Alignment of KrF₂ in 15 GW/cm²

Treat KrF₂ as a rigid linear rotor with B = 3.697 GHz. A nonresonant laser of 15 GW/cm², polarized linearly, acts on its polarizability anisotropy of 5 Å³ (B3LYP/def2-TZVPPD). The coupling is 0.3163 GHz per Å³·GW/cm². In units of B, rounded, with constants dropped and nuclear spin ignored,

H = J² − 6.42 cos²θ,

where θ is the angle between axis and field. The angular momentum J has projection M = 2 on the field. Bound the lowest energy E in this sector, and its ⟨cos²θ⟩. All claims are about this model, not about experiment.

Bounds, including derived ones and the tabulated min U and max U, are rounded outwards (lower ones down, upper ones up). Slacks come from the printed numbers.

Put c = cos θ and write the state's θ dependence as (1 − c²)f(c). Then H takes f to −(1 − c²)f″ + 6cf′ + (6 − 6.42c²)f. Dropping the derivatives gives E ≥ −0.42, from c = −1. The field-free state f = 1 has ⟨c⟩ = 0 and ⟨c²⟩ = 1/7, so E ≤ 5.08286.

For f = exp(∫W dc) the local energy is

U = 6 − 6.42c² + 6cW − (1 − c²)(W′ + W²),

and Barta's inequalities put E between its least and greatest values on [−1, 1]. The least is concave in W, so finding a good polynomial W is a convex problem.

W = c gives U = 5 − 0.42c² + c⁴, with minima 4.9559 at c = ±0.46.

W = 1.008c − 0.1066c³ gives U ≈ 4.992 − 0.060264c² + 0.27157c⁴ − 0.226269c⁶ + 0.011364c⁸, with minima 4.98826 at c = ±0.36 and 4.98840 at c = ±1.

W = 1.007846c − 0.126014c³ + 0.02193c⁵ gives U ≈ 4.992154 − 0.00278956c² + 0.02598297c⁴ − 0.07285907c⁶ + 0.06561063c⁸ − 0.0060079c¹⁰ + 0.00048092c¹², with minima 4.9920623 at c = ±0.27 and 4.9920629 at c = ±0.72.

In the table, Ritz's upper bound uses a polynomial f of one degree more than W. Degree 25 gives E ≤ 4.99216003, which is 0.0907 below the field-free state's energy. Slack is the distance from min U up to that bound, relative to 0.0907. The moments are those of the dual optimum, an uncertified distribution on the lowest points of U.

degree of W | min U | slack | max U | Ritz | ⟨c²⟩ | time
1 | 4.955 | 41% | 5.58 | 4.99258 | 0.187 | 30 ms
3 | 4.9882 | 4.4% | 5.009 | 4.99216046 | 0.175 | 70 ms
5 | 4.992062 | 0.11% | 5.003 | 4.99216003 | 0.173 | 100 ms
7 | 4.9921503 | 0.011% | 4.99234 | 4.99216003 | 0.173 | 100 ms

The state of degree 25 has ⟨c²⟩ = 0.173. Altogether 4.9921503 ≤ E ≤ 4.99216003, or about 18.46 GHz for KrF₂. Ritz's bound is at least as close as Barta's in every row.

E is concave in the coupling x = 6.42 of cos²θ, with slope −⟨cos²θ⟩. Lower bounds on either side (each from its own W), with the Ritz bound at x (rounded up), therefore enclose the slope. W of degree 1 gives E ≥ 5.47 at x = 3.42 and E ≥ 4.35 at 9.42, so (5.47 − 5)/3 ≤ ⟨cos²θ⟩ ≤ (5 − 4.35)/3, or 0.156 ≤ ⟨cos²θ⟩ ≤ 0.217. W of degree 3 gives E ≥ 5.16 at x = 5.42 and E ≥ 4.809 at 7.42, so (5.16 − 4.993)/1 ≤ ⟨cos²θ⟩ ≤ (4.993 − 4.809)/1, or 0.167 ≤ ⟨cos²θ⟩ ≤ 0.184. W of degree 7 gives E ≥ 5.009416 at x = 6.32 and E ≥ 4.974828 at 6.52, so (5.009416 − 4.992161)/0.1 ≤ ⟨cos²θ⟩ ≤ (4.992161 − 4.974828)/0.1, or 0.17255 ≤ ⟨cos²θ⟩ ≤ 0.17333.

Gaps and ratios use the printed bounds unless stated. Intermediate decimals and uncertified values are each rounded from full precision. The final lower bound is the table's at degree 7.